Classical Heisenberg spins on the square lattice, with J₁, J₂ and J₃

The infinite square lattice consists of the integer points (x, y), with metric R² = x² + y². Each site has a classical unit vector S in three dimensions, and H = Σ J Sᵢ·Sⱼ, counting each pair once, with couplings labelled by symmetry class.

class | R² | example | pairs per site
1 | 1 | (0,0) to (1,0) | 2
2 | 2 | (0,0) to (1,1) | 2
3 | 4 | (0,0) to (2,0) | 2

Bound the ground-state energy per site, E₀, for (J₁, J₂, J₃) = (6, −4, 1), (1, −1, 1), (−4, 4, −1) and (8, 9, −1).

The Luttinger–Tisza method relaxes |S| = 1 on every site to ⟨|S|²⟩ = 1 on average. The energy is then a quadratic form in Fourier modes, so E₀ ≥ min λ(k), where λ is Λ = ½ Σ J e^(ik·r), summed over the separations r. Here k·r = ux + vy.
Λ = J₁(cos u + cos v) + 2J₂ cos u cos v + J₃(cos 2u + cos 2v)

Symmetric points of the zone give:
k₁ = (0°, 0°): 2J₁ + 2J₂ + 2J₃
k₂ = (180°, 0°): 2J₃ − 2J₂
k₃ = (180°, 180°): 2J₂ + 2J₃ − 2J₁

For (6, −4, 1), in terms of each class's mean C = ⟨Sᵢ·Sⱼ⟩, the energy per site is E = 12C₁ − 8C₂ + 2C₃ ≥ −22. A squared sum of the spins a, b, c, … of a cluster is never negative, and averaging it over the cluster's symmetry images constrains these means. Brackets give the classes of its pairs.
On the right triangle a (0,0), b (2,0), c (1,1) [ac, bc in class 2; ab in 3], ⟨|2c − a − b|²⟩ = 6 − 8C₂ + 2C₃, so L₁ = 3 − 4C₂ + C₃ ≥ 0. So E + 18 = 2L₁ + 12(1 + C₁) ≥ 0.
In floating point, λ = 6, 10, −18 at the symmetric points. The least found is −18, at k₃.
Collinear spins at azimuth k·r on the site at r, with k = (180°, 180°), all at polar angle 90° (as whenever none is given), have C = (−1, 1, 1) and E = −18. So E₀ = −18. Relative to the size of the upper bound, the gaps were 22% (bonds) and 0 (squares). The lower bound used only ⟨|S|²⟩ = 1, so it holds for every mode. The uniform mode has eigenvalue 6, so at magnetization M, E ≥ −18 + 24M², and a field h ≥ 48, which adds −hM, saturates the spins.

For (1, −1, 1), E = 2C₁ − 2C₂ + 2C₃ ≥ −6.
On the straight row a (0,0), b (1,0), c (2,0) [ab, bc in 1; ac in 3], L₂ = ⟨|a + b + c|²⟩ = 3 + 4C₁ + 2C₃ ≥ 0.
On the square a (0,−1), b (−1,0), c (1,0), d (0,1) [ab, ac, bd, cd in 2; ad, bc in 3], ⟨|b + c − a − d|²⟩ = 4 − 8C₂ + 4C₃, so L₃ = 1 − 2C₂ + C₃ ≥ 0. So E + 5/2 = (1/2)L₂ + L₃ ≥ 0.
Here λ = 2, 4, −2 at the symmetric points. A numerical search suggests the line k = (q, q). Along it, with t = cos q, λ = 2t² + 2t − 2, which is least at t = −1/2, where it is −5/2. The least found is −5/2, at k = (120°, 120°).
Coplanar spins with k = (120°, 120°) have C = (−1/2, 1/4, −1/2) and E = −5/2. So E₀ = −5/2. The gaps were 140% (bonds) and 0 (squares).

For (−4, 4, −1), E = −8C₁ + 8C₂ − 2C₃ ≥ −18.
On the square a (0,0), b (1,0), c (0,1), d (1,1) [ab, ac, bd, cd in 1; ad, bc in 2], ⟨|a − b − c + d|²⟩ = 4 − 8C₁ + 4C₂, so L₄ = 1 − 2C₁ + C₂ ≥ 0. So E + 10 = 4L₄ + 4(1 + C₂) + 2(1 − C₃) ≥ 0.
Here λ = −2, −10, 14 at the symmetric points. The least found is −10, at k₂.
Collinear spins with k = (180°, 0°) have C = (0, −1, 1) and E = −10. So E₀ = −10. The gaps were 80% (bonds) and 0 (squares).

For (8, 9, −1), E = 16C₁ + 18C₂ − 2C₃ ≥ −36.
On the sites of L₄, ⟨|a + b + c + d|²⟩ = 4 + 8C₁ + 4C₂, so L₅ = 1 + 2C₁ + C₂ ≥ 0. So E + 20 = 8L₅ + 10(1 + C₂) + 2(1 − C₃) ≥ 0.
Here λ = 32, −20, 0 at the symmetric points. The least found is −20, at k₂.
Collinear spins with k = (180°, 0°) have C = (0, −1, 1) and E = −20. So E₀ = −20. The gaps were 80% (bonds) and 0 (squares).